A lower bound worked in full for triplet H₂BP, (4e, 4o)

The model geometry, chosen for the triplet, is planar C2v, with these bond lengths in Å: B–P 1.89; each B–H 1.21. Angle: H1–B–H2 119°. H is the Coulomb Hamiltonian of 4 electrons in the 4 natural orbitals of a ³A₂ CASSCF/def2-SVP solution, with 9 inner orbitals (6 a₁, 1 b₁, 2 b₂) kept full.

Orbitals (C2v labels; main atomic weights; outer means beyond the valence shells):
1 (a₁): on P; P 3s 55%, P 3p 39%
2 (b₁): π(B–P); P 3p 85%, B 2p 14%
3 (b₂): P 3p
4 (b₁): partly outer P d

With E_pq = Σ_σ a†_pσ a_qσ, and leaving out the constant energy of the nuclei and inner orbitals, H = Σ h_pq E_pq + ½ Σ (pq|rs)(E_pq E_rs − δ_qr E_ps). The integrals below, rounded to whole millihartrees (mEh), define this finite model, whose lower bounds say nothing about the continuum. Those not related to them by permutation symmetry are zero.
h₁₁ = −1699, h₂₂ = −1407, h₃₃ = −1424, h₄₄ = −1003, h₂₄ = 177
(11|11) = 487, (22|22) = 387, (33|33) = 413, (44|44) = 431, (11|22) = 368, (11|33) = 395, (11|44) = 428, (22|33) = 355, (22|44) = 380, (33|44) = 361
(12|12) = 48, (13|13) = 62, (14|14) = 74, (23|23) = 20, (24|24) = 73, (34|34) = 10
(11|24) = −95, (12|14) = −53, (22|24) = −29, (23|34) = −6, (24|33) = −42, (24|44) = −61

Enclose its lowest triplet energy E by a trial state and a certificate short enough to check.

Energy bounds are rounded outwards (lower ones down, upper ones up), and floors on eigenvalues and the certificate's constant are rounded down. Gaps come from the printed energies.

The determinant Φ with occupations |2110⟩ and parallel open spins has E₀ = 2h₁₁ + h₂₂ + h₃₃ + (11|11) + 2(11|22) + 2(11|33) + (22|33) − (12|12) − (13|13) − (23|23) = −3991. These orthogonal functions have its spin:
E₄₁²Φ/2, with coupling to Φ (14|14) = 74, lies −2h₁₁ + 2h₄₄ − (11|11) + (44|44) − 2(11|22) − 2(11|33) + 2(22|44) + 2(33|44) + (12|12) + (13|13) − (24|24) − (34|34) = 1319 above it
E₂₁E₄₁Φ, with coupling to Φ (12|14) = −53, lies −2h₁₁ + h₂₂ + h₄₄ − (11|11) + (22|22) − 2(11|22) − 2(11|33) + (22|33) + 2(22|44) + (33|44) + (12|12) + (13|13) − (24|24) − (34|34) = 865 above it
On Φ and these, H − E₀ has the lower triangle [0; 74, 1319; −53, 45, 865]. The coefficients 1, −0.06, 0.06 give E ≤ −3991 − 7.7016/1.0072 ≤ −3998.64. Full CI, which is numerically exact, gives E ≤ −3998.673, so the correlation energy E₀ − E is 7.673 mEh.

On 4 electrons, H is a sum over pairs of K = (h + h′)/3 + v, where h and h′ act on the pair's two electrons and v is their repulsion. A triplet has on average 2 singlet and 4 triplet pairs. Each costs at least K's lowest eigenvalue for its spin (the D condition). The normalized pair 11 has 2×(−1699)/3 + 487 = −645.7, and 12 has (−1699 − 1407)/3 + 368 ± 48. Here are K's blocks, as rounded lower triangles, each with a floor on its eigenvalues that was proved by exact elimination.
Singlet 11, 22, 24, 33, 44: [−645.7; 48.0, −551.0; −75.0, 42.4, −350.3; 62.0, 20.0, −8.5, −536.3; 74.0, 73.0, −2.8, 10.0, −237.7] ≥ −704.7
Singlet 12, 14: [−619.3; −89.0, −398.7] ≥ −650.8
Singlet 13: −584.0
Singlet 23, 34: [−568.7; 11.0, −438.0] ≥ −569.7
Triplet 12, 14: [−715.3; 17.0, −546.7] ≥ −717.1
Triplet 13: −708.0
Triplet 23, 34: [−608.7; −23.0, −458.0] ≥ −612.2
Triplet 24: at least −496.4
So E ≥ −2×704.7 − 4×717.1 = −4277.8, a gap of 3638% of the correlation energy.

Holes give the Q condition. The full shell has the Fock elements F₁₁ = −1699 + 487 + 2×368 − 48 + 2×395 − 62 + 2×428 − 74 = 986, F₂₂ = −1407 + 387 + 2×368 − 48 + 2×355 − 20 + 2×380 − 73 = 1045, F₃₃ = −1424 + 413 + 2×395 − 62 + 2×355 − 20 + 2×361 − 10 = 1119, F₄₄ = −1003 + 431 + 2×428 − 74 + 2×380 − 73 + 2×361 − 10 = 1609 and F₂₄ = −128, and the energy tr(h + F) = −774. Its 4 holes have −F for h and the same repulsion, and form 2 singlet and 4 triplet pairs.
Singlet 11, 22, 24, 33, 44: [−170.3; 48.0, −309.7; −75.0, 19.3, −431.7; 62.0, 20.0, −8.5, −333.0; 74.0, 73.0, −25.9, 10.0, −641.7] ≥ −666.8
Singlet 12, 14: [−261.0; −105.3, −363.0] ≥ −429.1
Singlet 13: at least −244.7
Singlet 23, 34: [−346.3; −5.3, −538.3] ≥ −538.5
Triplet 12, 14: [−357.0; 0.7, −511.0] ≥ −511.1
Triplet 13: at least −368.7
Triplet 23, 34: [−386.3; −6.7, −558.3] ≥ −558.6
Triplet 24: at least −577.7
So E ≥ −774 − 2×666.8 − 4×577.7 = −4418.4, a gap of 5470%.

Subtracting squares first does better. Let γ_pq = ⟨E_pq⟩ and Γ_pq,rs = Σ_στ ⟨a†_pσ a†_qτ a_sτ a_rσ⟩ = Γ_qp,sr = Γ_rs,pq in a real state, so that ⟨H⟩ = Σ h_pq γ_pq + ½ Σ (pr|qs) Γ_pq,rs. ‖B‖² is ⟨B†B⟩ summed over any spin components, P†_pq = a†_p↑a†_q↓ + a†_q↑a†_p↓ (one term if p = q), and σ_pq = a†_p σ a_q with Pauli's matrices.
s₁ = ‖P†₁₂ − 0.87P†₁₄‖² = 3.5138 − 1.7569γ₁₁ − γ₂₂ − 0.7569γ₄₄ + 1.74γ₂₄ + Γ₁₂,₁₂ + Γ₁₂,₂₁ + 0.7569Γ₁₄,₁₄ + 0.7569Γ₁₄,₄₁ − 1.74Γ₁₂,₁₄ − 1.74Γ₁₂,₄₁
s₂ = ‖P†₁₁ + 0.21P†₃₃ + 0.07P†₄₄ − 0.07P†₂₄‖² = 1.0588 − γ₁₁ − 0.0049γ₂₂ − 0.0441γ₃₃ − 0.0098γ₄₄ + 0.0098γ₂₄ + 0.5Γ₁₁,₁₁ + 0.0049Γ₂₄,₂₄ + 0.0049Γ₂₄,₄₂ + 0.02205Γ₃₃,₃₃ + 0.00245Γ₄₄,₄₄ − 0.14Γ₁₁,₂₄ + 0.21Γ₁₁,₃₃ + 0.07Γ₁₁,₄₄ − 0.0294Γ₂₄,₃₃ − 0.0098Γ₂₄,₄₄ + 0.0147Γ₃₃,₄₄
s₃ = ‖P†₁₃‖² = 2 − γ₁₁ − γ₃₃ + Γ₁₃,₁₃ + Γ₁₃,₃₁
s₄ = ‖P†₂₂ + 0.73P†₁₁ + 0.05P†₄₄ − 0.05P†₂₄‖² = 1.5404 − 0.5329γ₁₁ − 1.0025γ₂₂ − 0.005γ₄₄ + 0.105γ₂₄ + 0.26645Γ₁₁,₁₁ + 0.5Γ₂₂,₂₂ + 0.0025Γ₂₄,₂₄ + 0.0025Γ₂₄,₄₂ + 0.00125Γ₄₄,₄₄ + 0.73Γ₁₁,₂₂ − 0.073Γ₁₁,₂₄ + 0.0365Γ₁₁,₄₄ − 0.1Γ₂₂,₂₄ + 0.05Γ₂₂,₄₄ − 0.005Γ₂₄,₄₄
s₅ = ‖σ₁₄ + 0.07σ₂₁ − 0.07σ₄₁‖² = 0.0294γ₁₁ + 3γ₄₄ − 0.0098Γ₁₂,₁₂ − 0.0049Γ₁₂,₂₁ − 2.0098Γ₁₄,₁₄ − 1.0049Γ₁₄,₄₁ − 0.42Γ₁₁,₂₄ + 0.42Γ₁₁,₄₄ + 0.0196Γ₁₂,₁₄ + 0.0098Γ₁₂,₄₁
s₆ = ‖σ₁₁‖² = 3γ₁₁ − 3Γ₁₁,₁₁
s₇ = ‖E₁₃‖² = γ₃₃ + Γ₁₃,₃₁
s₈ = ‖E₂₃ − 0.53E₃₄ + 0.28E₃₂‖² = 0.0784γ₂₂ + γ₃₃ + 0.2809γ₄₄ − 0.2968γ₂₄ + 1.0784Γ₂₃,₃₂ + 0.2809Γ₃₄,₄₃ + 0.56Γ₂₂,₃₃ − 0.2968Γ₂₃,₃₄ − 1.06Γ₂₄,₃₃
s₉ = ‖E₃₄ + 0.66E₂₃ − 0.46E₃₂‖² = 0.2116γ₂₂ + 0.4356γ₃₃ + γ₄₄ − 0.92γ₂₄ + 0.6472Γ₂₃,₃₂ + Γ₃₄,₄₃ − 0.6072Γ₂₂,₃₃ − 0.92Γ₂₃,₃₄ + 1.32Γ₂₄,₃₃

In ⟨H⟩ − 59.4s₁ − 297s₂ − 32.4s₃ − 61s₄ − 88s₅ − 25.1s₆ − 40.7s₇ − 27s₈ − 3s₉, these coefficients change:
constant: −3.5138×59.4 − 1.0588×297 − 2×32.4 − 1.5404×61 ≥ −681.95
γ₁₁: −1699 + 1.7569×59.4 + 297 + 32.4 + 0.5329×61 − 0.0294×88 − 3×25.1 ≈ −1310.62
γ₂₂: −1407 + 59.4 + 0.0049×297 + 1.0025×61 − 0.0784×27 − 0.2116×3 ≈ −1287.74
γ₃₃: −1424 + 0.0441×297 + 32.4 − 40.7 − 27 − 0.4356×3 ≈ −1447.51
γ₄₄: −1003 + 0.7569×59.4 + 0.0098×297 + 0.005×61 − 3×88 − 0.2809×27 − 3 ≈ −1229.41
γ₂₄: 354 − 1.74×59.4 − 0.0098×297 − 0.105×61 + 0.2968×27 + 0.92×3 ≈ 252.1
Γ₁₁,₁₁: 243.5 − 0.5×297 − 0.26645×61 + 3×25.1 ≈ 154.05
Γ₁₂,₁₂: 368 − 59.4 + 0.0098×88 ≈ 309.46
Γ₁₂,₂₁: 48 − 59.4 + 0.0049×88 ≈ −10.97
Γ₁₃,₁₃: 395 − 32.4 = 362.6
Γ₁₃,₃₁: 62 − 32.4 − 40.7 = −11.1
Γ₁₄,₁₄: 428 − 0.7569×59.4 + 2.0098×88 ≈ 559.9
Γ₁₄,₄₁: 74 − 0.7569×59.4 + 1.0049×88 ≈ 117.47
Γ₂₂,₂₂: 193.5 − 0.5×61 = 163
Γ₂₃,₃₂: 20 − 1.0784×27 − 0.6472×3 ≈ −11.06
Γ₂₄,₂₄: 380 − 0.0049×297 − 0.0025×61 ≈ 378.39
Γ₂₄,₄₂: 73 − 0.0049×297 − 0.0025×61 ≈ 71.39
Γ₃₃,₃₃: 206.5 − 0.02205×297 ≈ 199.95
Γ₃₄,₄₃: 10 − 0.2809×27 − 3 ≈ −0.58
Γ₄₄,₄₄: 215.5 − 0.00245×297 − 0.00125×61 ≈ 214.7
Γ₁₁,₂₂: 48 − 0.73×61 = 3.47
Γ₁₁,₂₄: −106 + 0.14×297 + 0.073×61 + 0.42×88 ≈ −23.01
Γ₁₁,₃₃: 62 − 0.21×297 = −0.37
Γ₁₁,₄₄: 74 − 0.07×297 − 0.0365×61 − 0.42×88 ≈ 14.02
Γ₁₂,₁₄: −190 + 1.74×59.4 − 0.0196×88 ≈ −88.37
Γ₁₂,₄₁: −106 + 1.74×59.4 − 0.0098×88 ≈ −3.51
Γ₂₂,₂₄: −58 + 0.1×61 = −51.9
Γ₂₂,₃₃: 20 − 0.56×27 + 0.6072×3 ≈ 6.7
Γ₂₂,₄₄: 73 − 0.05×61 = 69.95
Γ₂₃,₃₄: −12 + 0.2968×27 + 0.92×3 ≈ −1.23
Γ₂₄,₃₃: −12 + 0.0294×297 + 1.06×27 − 1.32×3 ≈ 21.39
Γ₂₄,₄₄: −122 + 0.0098×297 + 0.005×61 ≈ −118.78
Γ₃₃,₄₄: 10 − 0.0147×297 ≈ 5.63
Sharing each, unrounded, among its equal moments gives new integrals, and a new K.
Singlet 11, 22, 24, 33, 44: [−565.65; 3.47, −532.50; −16.27, 22.72, −389.27; −0.37, 6.70, 15.13, −565.10; 14.02, 69.95, −24.57, 5.63, −390.21] ≥ −568.11
Singlet 12, 14: [−567.63; −3.92, −169.30] ≥ −567.67
Singlet 13: at least −567.88
Singlet 23, 34: [−567.81; −0.60, −531.89] ≥ −567.83
Triplet 12, 14: [−545.69; −0.41, −404.25] ≥ −545.70
Triplet 13: at least −545.68
Triplet 23, 34: [−545.69; −0.63, −530.72] ≥ −545.72
Triplet 24: at least −532.06
So E ≥ −681.95 − 2×568.11 − 4×545.72 = −4001.05, a gap of 31%, and with the short trial state −4001.05 ≤ E ≤ −3998.64.

What each square buys, with the weights optimized afresh each time:
square | E ≥ with those up to it | E ≥ with all but it
s₁ | −4207 | −4117.7
s₂ | −4147.7 | −4098.4
s₃ | −4058.2 | −4027.2
s₄ | −4017.1 | −4031.5
s₅ | −4010.0 | −4007.0
s₆ | −4008.6 | −4007.9
s₇ | −4004.2 | −4008.5
s₈ | −4000.9 | −4003.2
s₉ | −4000.7 | −4000.9

A semidefinite program over all squares of aa, a†a† and a†a (DQG) certifies −3999.744 (a gap of 14%, in 0.02 s). Adding T1 and T2′, the sums of two squares of cubic operators whose three-electron terms cancel, gives −3998.674 (exact but for rounding).